Two-orbital bosons with pair exchange on the Shastry–Sutherland lattice at filling 2

Each site of the infinite Shastry–Sutherland lattice (a square lattice with orthogonal diagonals in every second square) holds any number of bosons a and b, with n = n_a + n_b. A site has 4 square bonds and 1 diagonal bond.
H = −Σ_square K_ij − ¼ Σ_diagonal K_ij + Σ u_i, with K_ij = a_i†a_j + b_i†b_j + h.c. and u = 8.8n(n − 1) − 0.8(a†² + b†²)(a² + b²).
Bound e, the lowest energy per site at mean density ⟨n⟩ = 2.

Bounds and percentage ranges are rounded outwards (lower ends down, upper ends up). Gaps and other percentages come from the printed numbers.

Anderson's bound writes H as a sum of overlapping cluster Hamiltonians h, each at least its lowest level. A chemical potential handles the density: replacing u by v = u − 16n shifts e by −32. Each h conserves N = Σ n, so small N can be diagonalized (levels at or near the minimum are rounded down, to certified floors). For the tail of large N, h is bounded by a sum of one-site floors, since ±K_ij ≤ n_i + n_j, and (a†² + b†²)(a² + b²) ≤ n² gives u ≥ −8.8n + 8n².
A square bond has h = −K₁₂ + (4/17)(v₁ + v₂). For N = 0…4 the lowest levels are 0, −4.765, −8.456, −10.002, −10.0696. For whole n the floor is (32/17)n² − (581/85)n ≥ 2.6n − 966/85 on each end, so h ≥ 2.6N − 1932/85, which is at least −9.7295 from N = 5 on.
A diagonal bond has 1/4 times the h of a square bond.
So e ≥ 32 + 2 × (−10.0696) + 1/2 × (−2.5174) ≥ 10.602.

Trial states bound e from above. The best Gutzwiller product of one-site states that was found has probabilities P(0), P(1), … ≈ 0.003, 0.171, 0.655, 0.163, 0.008, <0.001, … with a condensate amplitude of 1.10. From its unrounded amplitudes, on-site energy 18.2874 and hopping −5.1442 give e ≤ 13.144. Products of clusters of 2 sites, holding 1/4 of the square bonds, give 13.083.

In the table, a cluster's bonds first have equal weights within a class, each with its share of its ends. Then each u, n and bond gets its own weight. The chemical potential is optimized for every entry. Sectors up to the listed N (lower for a row's smaller clusters) are certified one by one, on symmetric states, which hold the lowest level by Perron–Frobenius. Gaps from the reweighted bounds to 13.083 are relative to T = 5.15, the size of the hopping energy in the cluster product.
clusters | sites | N ≤ | states in the largest sector | e ≥ (equal) | e ≥ (reweighted) | gap | seconds
bonds | 2, 2 | 18 | 670 | 10.602 | 10.602 | 48% | 1
pairs of adjacent bonds of one class + diagonal bonds | 3, 2 | 9 | 1036 | 11.377 | 11.469 | 31% | 0.4
triangles | 3 | 9 | 1036 | 11.461 | 11.524 | 30% | 0.4
4-rings + diagonal bonds | 4, 2 | 12 | 6856 | 11.765 | 11.766 | 26% | 1
two triangles on one bond | 4 | 12 | 13668 | 11.875 | 11.877 | 23% | 2

For the two triangles on one bond, leaving the weights of n or of u unoptimized gives 11.875 or 11.875. With all weights free, also making equivalent sites agree on every P(n) up to n = 5 adds nothing visible. At the reweighted optimum (11.877) the 4-site cluster has N = 8, and P(n) ≈ 0.002, 0.139, 0.719, 0.136, 0.004, <0.001, … on a site of degree 3, against 0.003, 0.170, 0.659, 0.161, 0.007, <0.001, … in the cluster product. Thus 11.877 ≤ e ≤ 13.083, and the Gutzwiller bound is too high by 1.1% to 25% of T.

With the hopping scaled by s, using reweighted 4-rings + diagonal bonds:
s | e ≥ | Gutzwiller e ≤
1/4 | 14.262 | 14.401
1/2 | 13.821 | 14.401
3/4 | 12.995 | 14.238
5/4 | 10.263 | 11.750
3/2 | 8.609 | 10.207
2 | 5.061 | 6.866
As e is concave in s, the true hopping energy at s = 1 is at least (5.061 − 13.083)/1 = −8.022 and at most (13.083 − 14.262)/0.75 = −1.572.